Charge transfer with three strictly correlated electrons on 6 sites of a simple cubic lattice

A finite lattice model has three electrons, at most one per site. The sites are A (0,0,0), B (1,0,0), C (2,0,0), D (0,0,1), E (2,0,1), F (0,1,1). The Coulomb pair energy 60/r is rounded to w = 60, 42, 35, 30, 27, 24 at squared distances r² = 1, 2, 3, 4, 5, 6. For 0 ≤ x ≤ 0.7 the mean occupations are ρ = A 0.6, B 0.4, C 0.1 + x, D 1 − x, E 0.2 + x, F 0.7 − x. A plan is a mixture of configurations (lists of occupied sites) with these means, and V(x) is the least mean repulsion of any plan.

The pair energies are
   B  C  D  E  F
A 60 30 60 27 42
B    60 42 42 35
C       27 60 24
D          30 60
E             27

Lower bounds. For a potential u on the sites, let c be the least of repulsion minus summed u over the 20 configurations. Averaging over a plan gives V(x) ≥ c + Σ u_i ρ_i(x), a line of slope u_C + u_E − u_D − u_F. Each u below is optimal at the stated x, and a configuration that attains c is in brackets.
1. At x = 0, u = (66, 41, 0, 66, 0, 45) has c = 137 − 152 = −15 (ABF) and Σuρ = 153.5 − 111x, so V ≥ 138.5 − 111x.
2. At x = 0.7, u = (10, 55, 58, 10, 43, 0) has c = 117 − 111 = 6 (ACE) and Σuρ = 52.4 + 91x, so V ≥ 58.4 + 91x.
3. Lines 1 and 2 cross at x ≈ 0.40, where u = (21, 18, 21, 21, 21, 0) has c = 117 − 63 = 54 (ACD) and Σuρ = 47.1 + 21x, so V ≥ 101.1 + 21x.
4. Lines 1 and 3 cross at x ≈ 0.28, where u = (29, 26, 0, 44, 0, 23) has c = 117 − 73 = 44 (ACD) and Σuρ = 87.9 − 67x, so V ≥ 131.9 − 67x.
5. Lines 2 and 3 cross at x = 0.61, where u = (10, 33, 36, 10, 21, 0) has c = 117 − 67 = 50 (ACE) and Σuρ = 37 + 47x, so V ≥ 87 + 47x.
6. Lines 3 and 5 cross at x ≈ 0.54, where u = (21, 33, 36, 21, 21, 0) has c = 117 − 78 = 39 (ACD) and Σuρ = 54.6 + 36x, so V ≥ 93.6 + 36x.

Upper bounds. At both ends, and wherever the highest line changes, a plan attains it:
x = 0: 0.4 BDF + 0.3 ADF + 0.2 ADE + 0.1 ACD costs 0.4·137 + 0.3·162 + 0.2·117 + 0.1·117 = 138.5.
Lines 1 and 4, x = 6.6/44 = 0.15: 0.4 BDF + 0.25 ACD + 0.2 ADE + 0.15 AEF costs 0.4·137 + 0.25·117 + 0.2·117 + 0.15·96 = 121.85.
Lines 4 and 3, x = 30.8/88 = 0.35: 0.4 BDE + 0.25 ACD + 0.2 ACF + 0.15 AEF costs 0.4·114 + 0.25·117 + 0.2·96 + 0.15·96 = 108.45.
Lines 3 and 6, x = 7.5/15 = 0.5: 0.4 BDE + 0.3 ACE + 0.2 ACF + 0.1 ACD costs 0.4·114 + 0.3·117 + 0.2·96 + 0.1·117 = 111.6.
Lines 6 and 5, x = 6.6/11 = 0.6: 0.5 ACE + 0.3 BDE + 0.1 ACF + 0.1 BCD costs 0.5·117 + 0.3·114 + 0.1·96 + 0.1·129 = 115.2.
Lines 5 and 2, x = 28.6/44 = 0.65: 0.6 ACE + 0.2 BDE + 0.15 BCD + 0.05 BEF costs 0.6·117 + 0.2·114 + 0.15·129 + 0.05·104 = 117.55.
x = 0.7: 0.6 ACE + 0.2 BDE + 0.1 BCD + 0.1 BCE costs 0.6·117 + 0.2·114 + 0.1·129 + 0.1·162 = 122.1.
Mixing neighbouring plans attains it in between, so V is exact throughout. Its greatest sag below its end-to-end chord is 21.85, and relative to that the largest gap was 68% with 2 lines, 27% with 3, 8.1% with 4 and 2.9% with 5.

At a kink two potentials are optimal, so their difference stops a combination of counts n from fluctuating:
x | slope | in every optimal plan
0.15 | −111 → −67 | 22n(CE) + 7n(B) − 15n(A) = 7, and also n(ADF) = 2
0.35 | −67 → 21 | 44n(CE) + 15n(AB) = 59
0.5 | 21 → 36 | n(BC) = 1
0.6 | 36 → 47 | n(AD) = 1
0.65 | 47 → 91 | n(BCE) = 2
For any bias b between −67 and 21, V(x) − bx is least at x = 0.35.